Certifying the spin gap of a C₁₂H₁₂ hydrocarbon with one hexagon in the Hubbard model

The molecule is C₁₂H₁₂, with the SMILES C=CC(C=C)=C1C=CC(=C)C=C1. Its 12 carbons, numbered in that order, have one π orbital each, and the 12 bonds are 1–2–3–4–5, 6–7–8–9–10, 11–12, 3–6, 6–12 and 9–11. The Hamiltonian is H = −t Σ hᵢⱼ + U Σ nᵢ↑nᵢ↓, where hᵢⱼ = Σσ (c†ᵢσ cⱼσ + h.c.) hops along a bond. Here t = 1 and U = 1, so energies are in units of t.

For 12 π electrons in this finite lattice model, E(S) is the lowest energy with total spin S. Which spin lies lowest, and by how much?

Bounds are rounded outwards (lower ones down, upper ones up). Gaps and percentages come from the rounded numbers.

The Hückel levels are ±2.2673, ±1.8438, ±1.1914, ±1 (twice) and ±0.2008, so 12 free electrons close a shell below a gap of 0.4016. Atom by atom, the frontier orbitals are (0.39, 0.08, −0.37, 0.08, 0.39, −0.23, 0.16, 0.26, −0.11, −0.55, 0.26, 0.16) at −0.2008 and (0.39, −0.08, −0.37, −0.08, 0.39, 0.23, 0.16, −0.26, −0.11, 0.55, −0.26, 0.16) at 0.2008. Atoms 1, 3, 5, 7, 9 and 12 form one sublattice, against six in the other, so Lieb's theorem gives S = 0, but not the size of the gap. The table has the first four of the seven possible spins.

S | multiplets | free electrons | E(S) ≤ (Lanczos vector)
0 | 226,512 | −15.01 | −12.264
1 | 382,239 | −14.61 | −11.989
2 | 196,625 | −12.61 | −10.364
3 | 44,044 | −10.61 | −8.693

The trial states suggest Δ = E(1) − E(0) ≈ 0.275, but a positive lower bound on Δ needs a lower bound on E(1) above −12.264. We minimize ⟨H⟩ over moments for which ⟨A†B⟩ is a positive semidefinite matrix, and verify the dual solution in interval arithmetic. The sector enters as ⟨A†Z⟩ = 0 for Z = Σnᵢ − 12 and the total Sᶻ − S and S⁺, which annihilate a multiplet's top state. Moments are averaged over particle–hole conjugation and the four permutations of the atoms that preserve H. Rung 0 draws A and B from 1, cᵢσ, nᵢ, nᵢ↑nᵢ↓, cᵢ↑cᵢ↓ and the spins Sᵢ, and each later rung adds a family, all together with adjoints, spin-rotated images and i ↔ j.

rung | added | moments | seconds | E(0) ≥ | E(1) ≥ | Δ ≥ | Δ ≤
0 | – | 162 and 284 | 0.4 | −15.007 | −14.606 | −2.342 | 3.018
1 | nᵢ↓cᵢ↑ on the 12 atoms | 208 and 382 | 0.5 | −12.483 | −12.132 | 0.132 | 0.494
2 | Sᶻᵢcⱼ↑ + S⁻ᵢcⱼ↓ on the 12 bonds | 361 and 714 | 1.7 | −12.371 | −12.057 | 0.207 | 0.382
3 | Sᶻᵢcₖ↑ + S⁻ᵢcₖ↓ on the 15 pairs i, k two bonds apart | 674 and 1372 | 5.6 | −12.316 | −12.035 | 0.229 | 0.327
4 | nᵢcⱼ↑ on the 12 bonds | 990 and 2053 | 16 | −12.310 | −12.022 | 0.242 | 0.321
5 | c†ᵢσ cⱼσ′ and cᵢσ cⱼσ′ on the 12 bonds | 1162 and 2428 | 26 | −12.309 | −12.020 | 0.244 | 0.320
6 | c†ⱼ↓cᵢ↑cᵢ↓ on the 12 bonds | 1549 and 3245 | 47 | −12.290 | −12.005 | 0.259 | 0.301

Rung 1 is the first to prove Δ > 0, and the last bracket is 15% as wide as the expected gap. For the other spins, rung 1 without the condition on S⁺ gives E(S) ≥ −10.716 for all S ≥ 2. So the ground state is a singlet, and these bounds put every other spin at least 0.259 higher. The differences of each rung's two lower bounds, 0.351, 0.314, 0.281, 0.288, 0.289 and 0.285 from rung 1 on, are only estimates. At rung 4, a rotation-invariant mixture with only ⟨S²⟩ ≥ 2 has 990 moments and gives E(1) ≥ −12.311, a loss of 0.289. Keeping Sᶻ = 1 but dropping the condition on S⁺ gives −12.022, with no loss at these digits.

Some uncertified moments at rung 6, beside the symmetry-averaged trial states', are:

moment | S = 0, optimum | S = 0, trial | S = 1, optimum | S = 1, trial
⟨Sᶻ₁⟩ | 0.000 | 0.000 | 0.171 | 0.173
⟨Sᶻ₂⟩ | 0.000 | 0.000 | −0.023 | −0.024
⟨Sᶻ₃⟩ | 0.000 | 0.000 | 0.150 | 0.152
⟨Sᶻ₆⟩ | 0.000 | 0.000 | 0.044 | 0.044
⟨Sᶻ₇⟩ | 0.000 | 0.000 | 0.020 | 0.017
⟨Sᶻ₈⟩ | 0.000 | 0.000 | 0.071 | 0.070
⟨Sᶻ₉⟩ | 0.000 | 0.000 | −0.008 | −0.009
⟨Sᶻ₁₀⟩ | 0.000 | 0.000 | 0.337 | 0.340
⟨h₁₂⟩ | 1.675 | 1.685 | 1.568 | 1.569
⟨h₂₃⟩ | 0.942 | 0.932 | 1.048 | 1.050
⟨h₃₆⟩ | 1.111 | 1.125 | 0.790 | 0.781
⟨h₆₇⟩ | 1.016 | 1.011 | 1.168 | 1.172
⟨h₇₈⟩ | 1.529 | 1.539 | 1.364 | 1.369
⟨h₈₉⟩ | 0.957 | 0.945 | 1.091 | 1.093
⟨h₉,₁₀⟩ | 1.381 | 1.402 | 1.101 | 1.099
electrons per orbital at −1.0000 | 1.977 | 1.978 | 1.973 | 1.977
electrons per orbital at −0.2008 | 1.855 | 1.901 | 1.010 | 1.001
electrons per orbital at 0.2008 | 0.145 | 0.099 | 0.990 | 0.999
electrons per orbital at 1.0000 | 0.023 | 0.022 | 0.027 | 0.023

For other values of U the first rungs give these lower bounds on Δ.

U | E(0) ≤ | E(1) ≤ | difference | rung 1 | rung 2 | rung 3 | rung 4 | rung 5
2 | −10.022 | −9.813 | 0.209 | −0.227 | 0.018 | 0.074 | 0.099 | 0.103
4 | −6.872 | −6.712 | 0.160 | −0.756 | −0.250 | −0.111 | −0.086 | −0.079
8 | −3.917 | −3.806 | 0.111 | −0.889 | −0.339 | −0.132 | −0.119 | −0.116
16 | −2.039 | −1.979 | 0.060 | −0.601 | −0.223 | −0.059 | −0.054 | −0.054